Raising a lower bound with T1 and T2 operators, a few at a time: two S–H σ bonds of the cation CC(Cl)=N[SH2+]

The cation C₂H₅ClNS⁺ (SMILES CC(Cl)=N[SH2+], with its heavy atoms numbered from the left). Bond lengths in Å: S–H9, S–H10 1.36. We keep 4 electrons in 4 delocalized RHF/6-31G orbitals, named by their main parts, and freeze the other 52. Filled in the mean field: 1 = σ(S–H9) + σ(S–H10), 2 = σ(S–H9) − σ(S–H10). Empty: 3 = σ*(S–H9) − σ*(S–H10), 4 = σ*(S–H9) + σ*(S–H10).

Let a_p and b_p remove an up and a down electron from orbital p, and E_pq = a_p†a_q + b_p†b_q. Then H = Σ h_pq E_pq + ½ Σ (pq|rs) (E_pq E_rs − δ_qr E_ps) is defined by these rounded integrals, with h_pq = h_qp and (pq|rs) = (qp|rs) = (rs|pq). Any others are set to zero. That can drop small repulsion integrals, apart from their mean field, which we add to h. With that and the rounding, this H is only a model of the active space. Energies are in millihartree.
h11 = −2506, h22 = −2151, h33 = −1550, h44 = −1570, h14 = −150, h23 = −20
(11|11) = 559, (11|22) = 471, (11|33) = 435, (11|44) = 481, (22|22) = 461, (22|33) = 434, (22|44) = 431, (33|33) = 433, (33|44) = 421, (44|44) = 455
(12|12) = 117, (13|13) = 51, (14|14) = 92, (23|23) = 104, (24|24) = 66, (34|34) = 107
(11|14) = 56, (11|23) = −18, (22|14) = 19, (22|23) = 9, (33|14) = −2, (33|23) = −5, (44|14) = 16, (44|23) = −35
(12|13) = −46, (12|24) = −56, (12|34) = 96, (13|24) = 55, (13|34) = −61, (14|23) = 69, (24|34) = −71

E₀ is the lowest energy of this finite-basis H for N↑ = 2 up and N↓ = 2 down electrons. Write u_p = a_p†a_p and d_p = b_p†b_p for the occupations. ⟨H⟩ is linear in the moments, the expectation values of normal-ordered products, which make up the reduced density matrices (RDMs). As H is real, we can take the state to be real, so that a product and its adjoint have the same moment. We also average every state over exchanging up and down, so that ⟨d1⟩ = ⟨u1⟩ and so on. Minimizing ⟨H⟩ over all values of the moments that meet a chosen set of necessary conditions is a semidefinite program, and gives a lower bound (the variational 2-RDM method, or bootstrap).

The N-representability conditions that we impose are:
- Sum rules: ⟨(N↑ − 2)X⟩ = ⟨(N↓ − 2)X⟩ = 0, where X is 1, a_p†a_q or b_p†b_q.
- The square O†O has ⟨O†O⟩ ≥ 0 for every real combination O of the operators in a chosen basis, so that their moment matrix ⟨A†B⟩ is positive semidefinite. It has a block for each way of changing N↑ and N↓, up to exchanging them: a†a (with b†b and 1), a†b, aa, ba, a†a†, a†b†, a and a†. Complete blocks give the P (pair), Q (hole pair) and G (particle–hole) conditions.

For a cubic operator O, the three-body terms cancel in the anticommutator {O†, O} = O†O + OO†, which we take as its square. So ⟨{O†, O}⟩ ≥ 0 is one more condition on the same moments (Erdahl). Cubic operators in the basis get blocks of their own, with entries ⟨{A†, B}⟩. The blocks are a†aa (with b†ba) and b†aa, which if complete give the T2 condition, and aaa and baa, which give T1. As in the T2′ condition, block a†aa can also take linear operators L′ and L″, through ⟨(O + L′)†(O + L′) + (O + L″)(O + L″)†⟩ ≥ 0.

This H is small enough to diagonalize, so we do that first. To make a trial state, we take the main kets of the exact lowest state, and optimize and round their amplitudes. This trial state, which we don't normalize, gives an upper bound. In its kets, pq creates the singlet pair a_p†b_q† + a_q†b_p†, and pp creates a_p†b_p†.
ψ = 1000|11 22⟩ − 90|11 33⟩ − 55|22 44⟩ − 50|11 44⟩ + 45|12 34⟩ − 29|22 33⟩ + 11|33 44⟩ − 5|11 23⟩ − 3|14 22⟩ − 3|14 23⟩
Its energy is U ≈ −6674.944, and its correlation energy, counted from its first ket, is 31. The orbitals hold 1.98, 1.97, 0.03 and 0.02 electrons. By the gap we mean U minus the lower bound, and by a gain or loss a rise or fall of the lower bound. We also use E₀ to judge our progress and decide when to stop.

We start with every linear and quadratic operator in the basis. The bound is then −6675.818.

At each step we look for single operators or small groups that would rule out the current minimizer, and shortlist them, mainly by cheap estimates that use ψ. We try each candidate by solving again, and keep the one that raises the bound most per operator. Those that we show or work through are picked afterwards: the winner, and a sample that favours large gains and violations. Choices are made before rounding, and ties or very near ties are broken arbitrarily. Gains, losses and computed bounds follow from the rounded gaps, so a very small gain or loss shows as zero. Moments, matrix entries, weights and other diagnostics are each rounded from unrounded values, so they can disagree in the last digits, or show as zero when small. Numbers are computed in floating point unless they are called proved. Proved bounds are rounded outwards, and the windows between them come from the printed numbers, as do percentages. By the minimizer we mean the optimal moments, taken near their analytic centre if they aren't unique.

The dual solution is a certificate: it writes ⟨H⟩ as the bound plus nonnegative terms, such as weighted squares. A term's slack is its value in ψ, so the slacks add up to the gap and show where the bound, or ψ, falls short. In a tight certificate, an operator's square can therefore have a large weight only if the operator nearly annihilates ψ. A certificate's split into squares isn't unique, so squares that we quote in different places can come from different splits. In tables, O combines the new operators, and perhaps some already in the basis, so that its square has a negative average at the minimizer.

Step 1. The gap is 0.874. We try 22 candidates, and show 7.
Terms with most slack, taking at most one from each block: the square of a1†a2 + b1†b2 + 0.77 a4†a3 + 0.77 b4†b3 + … with weight 213 has 0.37; the square of a1†b3 + 0.98 a2†b4 + 0.51 a3†b4 + 0.39 a4†b3 + … with weight 147 has 0.08.
add | O | ⟨{O†, O}⟩ | in ψ | gain
b3†a4a1, b3†a3a2, b4†a3a1 | b3†a4a1 + 0.9 b4†a3a1 − 0.6 b3†a3a2 | −0.0020 | 0.00008 | 0.412
b3†a4a1, b4†a3a1 | b3†a4a1 + 0.6 b4†a3a1 | −0.0010 | 0.00004 | 0.256
b3†a4a1, b4†a3a1, b4†a4a2 | b3†a4a1 + b4†a3a1 + 0.8 b4†a4a2 | −0.0027 | 0.00016 | 0.450
b4†a3a1, b4†a4a2 | b4†a4a2 + 0.6 b4†a3a1 | −0.00076 | 0.00026 | 0.243
b4a3a1, b3a3a2, b4a4a2 | b3a3a2 − b4a4a2 − 0.8 b4a3a1 | −0.0027 | 0.00016 | 0.450
b4a3a1, b4a4a2 | b4a3a1 + 0.6 b4a4a2 | −0.00076 | 0.00026 | 0.243
b3a3a2, b4a4a2 | b3a3a2 − 0.6 b4a4a2 | −0.0010 | 0.00004 | 0.256
We keep b3†a4a1, b4†a3a1 and b4†a4a2. Since b4†a3a1 takes an electron from the nearly empty orbital 3, and its adjoint puts an electron into the nearly full σ(S–H9) + σ(S–H10), both nearly annihilate ψ, and its square averages to only 0.011 there. The new certificate has b4†a3a1 in the square of b4†a4a2 + 0.94 b4†a3a1 + 0.6 b3†a4a1, with weight 313.

Step 2. The gap is 0.424. We try 22 candidates, and show 8.
For A = b1†a2a1,
⟨{A†, A}⟩ = ⟨u1⟩ + ⟨u1u2⟩ − ⟨u1d1⟩ − ⟨u1d2⟩ = −0.00009
So O = A has ⟨{O†, O}⟩ = −0.000090, against 0.000026 in ψ.
Adding b1†a2a1 gains 0.036.
Other candidates:
add | O | ⟨{O†, O}⟩ | in ψ | gain
b1†a4a1, b2†a3a1 | b1†a4a1 − 0.5 b2†a3a1 | −0.00043 | 0.00030 | 0.034
b1†a4a3 | b4†a4a2 + 0.5 b4†a3a1 − 0.02 b1†a4a3 | −0.00021 | 0.000008 | 0.081
b3†a3a2 | b3†a3a2 − 0.5 b4†a3a1 | −0.00058 | 0.00031 | 0.068
b3a3a1, b4a4a1 | b4a4a1 − 0.55 b3a3a1 | −0.00011 | 0.000004 | 0.011
b1a4a1, b2a4a2, b3a4a3 | b1a4a1 − b2a4a2 − 0.06 b3a4a3 | −0.0013 | 0.00003 | 0.046
b3a4a1, b4a4a2 | b3a4a1 + 0.5 b4a4a2 | −0.00058 | 0.00031 | 0.045
b1a3a2, b2a4a2, b3a4a3 | b1a3a2 + 0.8 b2a4a2 + 0.04 b3a4a3 | −0.0010 | 0.00017 | 0.088
We keep b1†a4a3.

Step 3. The gap is 0.343. We try 22 candidates, and show 8.
Slack in each block or other part of the certificate, leaving out any that rounds to zero: a†a 0.195, a†b 0.025, aa 0.014, ba 0.021, a†a† 0.014, a†b† 0.068, b†aa 0.006.
Terms with most slack: the square of a1†a2 + b1†b2 − 0.76 a2†a4 − 0.76 b2†b4 + … with weight 119 has 0.10; the square of a1†b3† − a3†b1† + 0.69 a2†b4† − 0.69 a4†b2† + … with weight 29 has 0.038.
The minimizer has ⟨a1†b1†b2a2⟩ = 0.0059 (0.0052 in ψ; coefficient 234 in ⟨H⟩, counting every term with this moment) and ⟨a2†b2†b3a3⟩ = −0.093 (−0.089 in ψ; coefficient 208 in ⟨H⟩). For A = b1†a3a2, B = b2†a3a1 and C = b3†a2a1,
⟨{A†, A}⟩ = ⟨u1⟩ − ⟨u1d2⟩ − ⟨u1d3⟩ + ⟨u2u3⟩ = 0.0032
⟨{A†, B}⟩ = −⟨a1†b1†b2a2⟩ = −0.00587, ⟨{B†, B}⟩ = ⟨u2⟩ + ⟨u1u3⟩ − ⟨u1d2⟩ − ⟨u2d3⟩ = 0.0111
⟨{A†, C}⟩ = ⟨a1†b1†b3a3⟩ = −0.031, ⟨{B†, C}⟩ = −⟨a2†b2†b3a3⟩ = 0.093, ⟨{C†, C}⟩ = ⟨u3⟩ + ⟨u1u2⟩ − ⟨u1d3⟩ − ⟨u2d3⟩ = 0.98
So O = A + B − 0.06C has ⟨{O†, O}⟩ = −0.0014, against 0.00003 in ψ.
Adding b1†a3a2, b2†a3a1 and b3†a2a1 gains 0.033, though none of them helps alone.
Other candidates:
add | O | ⟨{O†, O}⟩ | in ψ | gain
b1†a4a1, b2†a3a1 | b1†a4a1 − 0.5 b2†a3a1 | −0.00046 | 0.00030 | 0.044
b1†a4a1, b2†a3a1, b3†a2a1 | b1†a4a1 − 0.8 b2†a3a1 + 0.03 b3†a2a1 | −0.0010 | 0.00002 | 0.090
b3†a3a2 | b3†a3a2 − 0.5 b4†a3a1 | −0.00065 | 0.00031 | 0.128
b3†a4a3 | b3†a4a3 | −0.000044 | 0.000042 | 0.002
b1a4a1, b2a4a2, b3a4a3 | b1a4a1 − b2a4a2 − 0.06 b3a4a3 | −0.0013 | 0.00003 | 0.033
b3a4a1, b4a4a2 | b3a4a1 + 0.5 b4a4a2 | −0.00065 | 0.00031 | 0.051
b1a3a2, b2a4a2, b3a4a3 | b1a3a2 + 0.8 b2a4a2 + 0.03 b3a4a3 | −0.0010 | 0.00002 | 0.090
We keep b3†a3a2. The new certificate has b3†a3a2 in the square of b3†a3a2 + 0.37 b3†a4a1 − 0.32 b4†a3a1 − 0.09 b4†a4a2 + …, with weight 675, and its cross terms with b3†a3a2 supply 116 of the coefficient 214 of ⟨a3†b4†b3a4⟩ in ⟨H⟩.

Step 4. The gap is 0.215. We try 23 candidates, and show 11.
(a) The minimizer has ⟨u4d4⟩ = 0.00576 (0.00552 in ψ) and ⟨u3a1†a4⟩ = 0.00025 (0.00001 in ψ; coefficient 236 in ⟨H⟩). For A = b4†a4a3, B = b4†a4a2 and C = b4†a3a1,
⟨{A†, A}⟩ = ⟨u4⟩ + ⟨u3u4⟩ − ⟨u3d4⟩ − ⟨u4d4⟩ = 0.00009
⟨{A†, B}⟩ = ⟨u4a2†a3⟩ − ⟨d4a2†a3⟩ = −0.00028, ⟨{B†, B}⟩ = ⟨u4⟩ + ⟨u2u4⟩ − ⟨u2d4⟩ − ⟨u4d4⟩ = 0.00449
⟨{A†, C}⟩ = −⟨u3a1†a4⟩ + ⟨d4a1†a4⟩ = −0.00015, ⟨{B†, C}⟩ = ⟨a1†a3†a4a2⟩ = −0.00693, ⟨{C†, C}⟩ = ⟨u4⟩ + ⟨u1u3⟩ − ⟨u1d4⟩ − ⟨u3d4⟩ = 0.0113
So O = A + 0.8B + 0.5C has ⟨{O†, O}⟩ = −0.00035, against 0.00012 in ψ.
Adding b4†a4a3 gains 0.043.
(b) The minimizer has ⟨u3d3⟩ = 0.0093 (0.0089 in ψ). For A = b3†a4a3, B = b2†a3a1 and C = b4†a3a2,
⟨{A†, A}⟩ = ⟨u3⟩ + ⟨u3u4⟩ − ⟨u3d3⟩ − ⟨u3d4⟩ = −0.00004
⟨{A†, B}⟩ = ⟨a1†b3†b2a4⟩ = 0.00093, ⟨{B†, B}⟩ = ⟨u2⟩ + ⟨u1u3⟩ − ⟨u1d2⟩ − ⟨u2d3⟩ = 0.011
⟨{A†, C}⟩ = ⟨a2†b3†b4a4⟩ = 0.00038, ⟨{B†, C}⟩ = −⟨a1†b4†b2a2⟩ = 0.0002, ⟨{C†, C}⟩ = ⟨u4⟩ + ⟨u2u3⟩ − ⟨u2d4⟩ − ⟨u3d4⟩ = 0.003
So O = A − 0.1B − 0.1C has ⟨{O†, O}⟩ = −0.00016, against 0.000050 in ψ.
Adding b2†a3a1, b3†a4a3 and b4†a3a2 gains 0.022, and separately they gain 0.000, 0.002 and 0.000.
(c) For A = b1†a2a1 and B = b3†a3a2,
⟨{A†, A}⟩ = ⟨u1⟩ + ⟨u1u2⟩ − ⟨u1d1⟩ − ⟨u1d2⟩ = 0.000004
⟨{A†, B}⟩ = ⟨a1†b3†b1a3⟩ = −0.00056, ⟨{B†, B}⟩ = ⟨u3⟩ + ⟨u2u3⟩ − ⟨u2d3⟩ − ⟨u3d3⟩ = 0.0038
So O = A + 0.1B has ⟨{O†, O}⟩ = −0.000070, against 0.000013 in ψ.
Adding b1†a2a1 gains 0.026.
Gains from other candidates: b2†a3a1 and b3†a4a3 → 0.011; b2†a4a1 → 0.015; b3†a4a2, b3†a4a3 and b4†a3a2 → 0.025; b4†a2a1 → 0.006; b3a2a1 → 0.002; b3a2a1, b3a3a1 and b4a4a1 → 0.025; b3a2a1, b4a4a1 and b2a4a2 → 0.022; b4a2a1, b3a3a2 and b4a4a2 → 0.028.
We keep b4†a4a3.

Step 5. The gap is 0.172. We try 22 candidates, and show 9.
Terms with most slack: the square of a1†a3 + b1†b3 + 0.91 a2†a4 + 0.91 b2†b4 + … with weight 114 has 0.050; the square of a1†b2† − a2†b1† − 0.95 a1†b3† + 0.95 a3†b1† + … with weight 15 has 0.022.
(a) For A = b1†a2a1, B = b2†a4a1 and C = b2†a3a2,
⟨{A†, A}⟩ = ⟨u1⟩ + ⟨u1u2⟩ − ⟨u1d1⟩ − ⟨u1d2⟩ = −0.00007
⟨{A†, B}⟩ = −⟨a1†b4†b2a2⟩ = 0.00006, ⟨{B†, B}⟩ = ⟨u2⟩ + ⟨u1u4⟩ − ⟨u1d2⟩ − ⟨u2d4⟩ = 0.0030
⟨{A†, C}⟩ = ⟨a1†b2†b1a3⟩ = −0.00030, ⟨{B†, C}⟩ = ⟨a1†a4†a3a2⟩ = −0.00337, ⟨{C†, C}⟩ = ⟨u2⟩ + ⟨u2u3⟩ − ⟨u2d2⟩ − ⟨u2d3⟩ = 0.0040
So O = A + 0.4B + 0.4C has ⟨{O†, O}⟩ = −0.00022, against 0.000082 in ψ.
Adding b1†a2a1, b2†a4a1 and b2†a3a2 gains 0.075, and separately they gain 0.041, 0.005 and 0.008.
(b) The minimizer has ⟨a1†b2†b4a2⟩ = 0.0002 (−0.0002 in ψ; coefficient −224 in ⟨H⟩) and ⟨d2a2†a3⟩ = −0.0053 (−0.0047 in ψ; coefficient 36 in ⟨H⟩). For A = b2a4a3, B = b1a3a2 and C = b2a4a2,
⟨{A†, A}⟩ = 1 − ⟨u2⟩ − ⟨u3⟩ − ⟨u4⟩ + ⟨u2d3⟩ + ⟨u2d4⟩ + ⟨u3u4⟩ = 0.00012
⟨{A†, B}⟩ = −⟨a1†b2†b4a2⟩ = −0.00022, ⟨{B†, B}⟩ = 1 − ⟨u1⟩ − ⟨u2⟩ − ⟨u3⟩ + ⟨u1d2⟩ + ⟨u1d3⟩ + ⟨u2u3⟩ = 0.00380
⟨{A†, C}⟩ = −⟨a2†a3⟩ + ⟨d2a2†a3⟩ + ⟨u4a2†a3⟩ = −0.00045, ⟨{B†, C}⟩ = ⟨a1†b3†b4a2⟩ = −0.00628, ⟨{C†, C}⟩ = 1 − 2⟨u2⟩ − ⟨u4⟩ + ⟨u2u4⟩ + ⟨u2d2⟩ + ⟨u2d4⟩ = 0.0111
So O = A + 0.8B + 0.5C has ⟨{O†, O}⟩ = −0.00050, against 0.00011 in ψ.
Adding b1a3a2, b2a4a2 and b2a4a3 gains 0.029, though none of them helps alone.
(c) The minimizer has ⟨a1†b3†b2a4⟩ = 0.0009 (0.0004 in ψ; coefficient 276 in ⟨H⟩). For A = b1†a2a1 and B = b4†a3a1,
⟨{A†, A}⟩ = ⟨u1⟩ + ⟨u1u2⟩ − ⟨u1d1⟩ − ⟨u1d2⟩ = −0.00007
⟨{A†, B}⟩ = −⟨a1†b3†b2a4⟩ = −0.00088, ⟨{B†, B}⟩ = ⟨u4⟩ + ⟨u1u3⟩ − ⟨u1d4⟩ − ⟨u3d4⟩ = 0.011
So O = A + 0.1B has ⟨{O†, O}⟩ = −0.00014, against 0.000047 in ψ.
Adding b1†a2a1 gains 0.041.
Gains from other candidates: b1†a2a1, b1†a3a1 and b2†a3a2 → 0.062; b1†a3a1 → 0.006; b1†a4a1, b2†a2a1 and b2†a3a1 → 0.029; b2†a4a1 and b2†a3a2 → 0.053; b3†a4a3 → 0.004; b4†a2a1 → 0.005.
We keep b1†a2a1, which takes two electrons from σ(S–H9) + σ(S–H10) and σ(S–H9) − σ(S–H10) and puts one into σ(S–H9) + σ(S–H10).

Step 6. The gap is 0.131. We try 23 candidates.
As a check, we then solve for each operator not yet in block b†aa, with these gains: b1†a3a1 → 0.005; b1†a4a1 → 0.000; b1†a3a2 → 0.000; b1†a4a2 → 0.004; b2†a2a1 → 0.000; b2†a3a1 → 0.000; b2†a4a1 → 0.003; b2†a3a2 → 0.013; b2†a4a2 → 0.000; b2†a4a3 → 0.000; b3†a2a1 → 0.000; b3†a3a1 → 0.000; b3†a4a2 → 0.000; b3†a4a3 → 0.007; b4†a2a1 → 0.005; b4†a4a1 → 0.000; b4†a3a2 → 0.000.
And for each not yet in block baa: b1a2a1 → 0.000; b2a2a1 → 0.000; b3a2a1 → 0.007; b4a2a1 → 0.000; b1a3a1 → 0.000; b2a3a1 → 0.000; b3a3a1 → 0.000; b4a3a1 → 0.000; b1a4a1 → 0.000; b2a4a1 → 0.000; b3a4a1 → 0.000; b4a4a1 → 0.000; b1a3a2 → 0.000; b2a3a2 → 0.000; b3a3a2 → 0.000; b4a3a2 → 0.000; b1a4a2 → 0.000; b2a4a2 → 0.000; b3a4a2 → 0.000; b4a4a2 → 0.000; b1a4a3 → 0.000; b2a4a3 → 0.000; b3a4a3 → 0.000; b4a4a3 → 0.000.
The best of these is also the best of our candidates. We keep b2†a3a2.

Step 7. The gap is 0.118. We try 22 candidates, and show 9.
Slack by part: a†a 0.069, a†b 0.011, ba 0.011, a†b† 0.019, b†aa 0.008.
Terms with most slack: the square of a1†a3 + b1†b3 + 0.95 a2†a4 + 0.95 b2†b4 + … with weight 140 has 0.040; the square of a1†b1† + 0.23 a2†b2† + 0.07 a4†b4† + 0.05 a1†b4† + … with weight 385 has 0.014.
(a) For A = b3a2a1 and B = b1a4a1,
⟨{A†, A}⟩ = 1 − ⟨u1⟩ − ⟨u2⟩ − ⟨u3⟩ + ⟨u1u2⟩ + ⟨u1d3⟩ + ⟨u2d3⟩ = −0.00005
⟨{A†, B}⟩ = ⟨a1†b4†b2a3⟩ = −0.00032, ⟨{B†, B}⟩ = 1 − 2⟨u1⟩ − ⟨u4⟩ + ⟨u1u4⟩ + ⟨u1d1⟩ + ⟨u1d4⟩ = 0.003
So O = A + 0.1B has ⟨{O†, O}⟩ = −0.000084, against 0.000028 in ψ.
Adding b3a2a1 and b1a4a1 gains 0.006, and separately they gain 0.003 and 0.000.
(b) The minimizer has ⟨a2†a3⟩ = −0.0058 (−0.0043 in ψ; coefficient −80 in ⟨H⟩). For A = b3†a4a1, B = b2†a4a1, C = b4†a3a1 and D = b2†a3a2,
⟨{A†, A}⟩ = ⟨u3⟩ + ⟨u1u4⟩ − ⟨u1d3⟩ − ⟨u3d4⟩ = 0.00322
⟨{A†, B}⟩ = ⟨a2†a3⟩ − ⟨d1a2†a3⟩ − ⟨d4a2†a3⟩ = −0.000025, ⟨{B†, B}⟩ = ⟨u2⟩ + ⟨u1u4⟩ − ⟨u1d2⟩ − ⟨u2d4⟩ = 0.00317
⟨{A†, C}⟩ = −⟨a3†b3†b4a4⟩ = −0.005939, ⟨{B†, C}⟩ = −⟨a2†b3†b4a4⟩ = −0.00034, ⟨{C†, C}⟩ = ⟨u4⟩ + ⟨u1u3⟩ − ⟨u1d4⟩ − ⟨u3d4⟩ = 0.01095
⟨{A†, D}⟩ = 0, ⟨{B†, D}⟩ = ⟨a1†a4†a3a2⟩ = −0.00338, ⟨{C†, D}⟩ = −⟨a1†b2†b4a2⟩ = 0.00001, ⟨{D†, D}⟩ = ⟨u2⟩ + ⟨u2u3⟩ − ⟨u2d2⟩ − ⟨u2d3⟩ = 0.00387
So O = A + 0.6B + 0.6C + 0.5D has ⟨{O†, O}⟩ = −0.00015, against 0.000076 in ψ.
Adding b2†a4a1 gains 0.021.
Gains from other candidates: b1†a3a1 → 0.008; b3†a4a3 → 0.003; b2a2a1 and b3a2a1 → 0.008; b3a2a1 → 0.003; b3a2a1 and b2a4a2 → 0.006; b3a3a1 and b4a4a1 → 0.005; b1a3a2, b2a4a2 and b2a4a3 → 0.010.
We keep b2†a4a1. Since b2†a4a1 takes an electron from the nearly empty orbital 4, and its adjoint puts an electron into the nearly full σ(S–H9) + σ(S–H10), both nearly annihilate ψ, and its square averages to only 0.0033 there. The new certificate has b2†a4a1 in the square of b4†a3a1 + b4†a4a2 − 0.7 b3†a3a2 + 0.27 b2†a4a1 + 0.23 b3†a4a1 + …, with weight 243, and its cross terms with b2†a4a1 supply −30 of the coefficient −72 of ⟨d1a2†a3⟩ in ⟨H⟩.

Step 8. The gap is 0.097. We try 22 candidates, and show 6.
add | O | ⟨{O†, O}⟩ | in ψ | gain
b1†a3a2, b3†a4a2, b4†a3a2 | b4†a3a2 + 0.54 b3†a4a2 + 0.1 b1†a3a2 | −0.000040 | 0.000028 | 0.002
b1†a4a2 | (no short one found with round coefficients and a sizeable violation) | – | – | 0.017
b3†a4a3 | b3†a4a3 | −0.000032 | 0.000042 | 0.001
b4†a2a1 | b2†a4a1 + 0.9 b1†a2a1 + 0.6 b2†a3a2 − 0.1 b3†a4a1 − 0.03 b4†a2a1 | −0.00010 | 0.000025 | 0.014
b3a2a1, b2a3a1 | b3a2a1 − 0.1 b2a3a1 | −0.000065 | 0.000026 | 0.005
b3a2a1, b1a4a1 | b3a2a1 + 0.1 b1a4a1 | −0.000068 | 0.000028 | 0.005
We keep b1†a4a2. The new certificate has b1†a4a2 in the square of b3†a4a1 − 0.68 b4†a4a2 + 0.5 b3†a3a2 + 0.17 b1†a4a2 + …, with weight 538, and its cross terms with b1†a4a2 supply −126 of the coefficient −600 of ⟨a1†a4⟩ in ⟨H⟩.

Step 9. The gap is 0.080. We try 22 candidates, and show 8.
Slack by part: a†a 0.049, a†b 0.003, ba 0.006, a†b† 0.016, b†aa 0.006.
Terms with most slack: the square of a2†a3 + b2†b3 + 0.83 a1†a4 + 0.83 b1†b4 + … with weight 198 has 0.025; the square of a1†b1† + 0.22 a2†b2† + 0.1 a1†b4† + 0.1 a4†b1† + … with weight 424 has 0.012.
add | O | ⟨{O†, O}⟩ | in ψ | gain
b1†a3a1 | (no short one found with round coefficients and a sizeable violation) | – | – | 0.009
b1†a3a2, b2†a2a1, b2†a3a1 | b2†a2a1 − 0.3 b1†a3a2 − 0.2 b2†a3a1 | −0.000061 | 0.000055 | 0.005
b3†a4a3 | b3†a4a3 | −0.000051 | 0.000042 | 0.004
b4†a2a1 | b2†a4a1 + 0.31 b1†a4a2 − 0.03 b4†a2a1 | −0.000043 | 0.000011 | 0.007
b3a2a1 | b3a2a1 | −0.000051 | 0.000042 | 0.004
b3a2a1, b2a3a1 | b3a2a1 − 0.1 b2a3a1 | −0.000079 | 0.000026 | 0.011
b1a4a1, b2a4a2, b2a4a3 | b2a4a3 − 0.3 b1a4a1 + 0.2 b2a4a2 | −0.000061 | 0.000055 | 0.005
b4a3a2, b2a4a3, b3a4a3 | b2a4a3 − 0.1 b4a3a2 − 0.005 b3a4a3 | −0.000049 | 0.0000044 | 0.005
We keep b1†a3a1.

Step 10. The gap is 0.071. We try 22 candidates, and show 5.
add | O | ⟨{O†, O}⟩ | in ψ | gain
b4†a2a1 | b2†a4a1 + 0.32 b1†a4a2 − 0.03 b4†a2a1 | −0.000052 | 0.0000082 | 0.011
b3a2a1, b4a4a1 | b3a2a1 − 0.1 b4a4a1 | −0.000052 | 0.000026 | 0.004
b3a2a1, b1a3a2 | b3a2a1 − 0.1 b1a3a2 | −0.000057 | 0.000029 | 0.005
b3a2a1, b2a4a2 | b3a2a1 + 0.05 b2a4a2 | −0.000058 | 0.000025 | 0.005
b3a3a1, b2a4a3, b3a4a3 | b2a4a3 + 0.05 b3a3a1 − 0.005 b3a4a3 | −0.000058 | 0.0000023 | 0.011
We keep b4†a2a1. To see why b2†a4a1 and b4†a2a1 go together, note that b2†a4a1|11 44⟩ = −b4†a2a1|11 22⟩. These kets have amplitudes −50 and 1000 in ψ, so they cancel in b2†a4a1 − 0.05 b4†a2a1. Its square averages to 0.00079 in ψ, against 0.0033 for b2†a4a1 alone.

With 12 operators added, the bound is −6675.004 and the gap is 0.060. We stop here, because little is left to gain in this way.

Gains from completing one block: a†aa → 0.052; b†aa → 0.039; aaa → 0.000; baa → 0.039.
Completing every cubic block would leave a gap of 0.008.

The sum-of-squares certificate for the conditions that we chose, rounded to rational numbers and verified in exact arithmetic, proves E₀ ≥ −6675.005. These are some of its main squares:
weight | operator | slack
246 | b2†b3 + 0.88 a2†a3 + 0.66 b1†b4 + 0.4 a1†a4 + … | 0.026
439 | b2†a4a1 − 0.64 b3†a3a2 − 0.53 b3†a4a1 + 0.47 b4†a4a2 + … | 0.0004
340 | b1†a3a1 + 0.69 b1†a4a2 + 0.51 b3†a4a1 + 0.51 b3†a3a2 + … | 0.001
273 | b1†a2a1 + 0.72 b2†a3a2 + 0.7 b4†a4a2 + 0.68 b4†a4a3 + … | 0.002
161 | b4†a3a1 + 0.94 b3†a4a1 − 0.68 b3†a3a2 − 0.34 b4†a4a3 + … | 0.001
45 | b4†a4a3 + 0.92 b3†a3a2 − 0.72 b2†a3a2 + 0.66 b4†a4a2 + … | 0.0001

With the trial state, we have proved −6675.005 ≤ E₀ ≤ −6674.943, a window of 0.062, or 0.20% of ψ's correlation energy. Our earlier diagonalization gave E₀ ≈ −6674.952, so the lower bound is off by 0.053 and the upper by 0.009.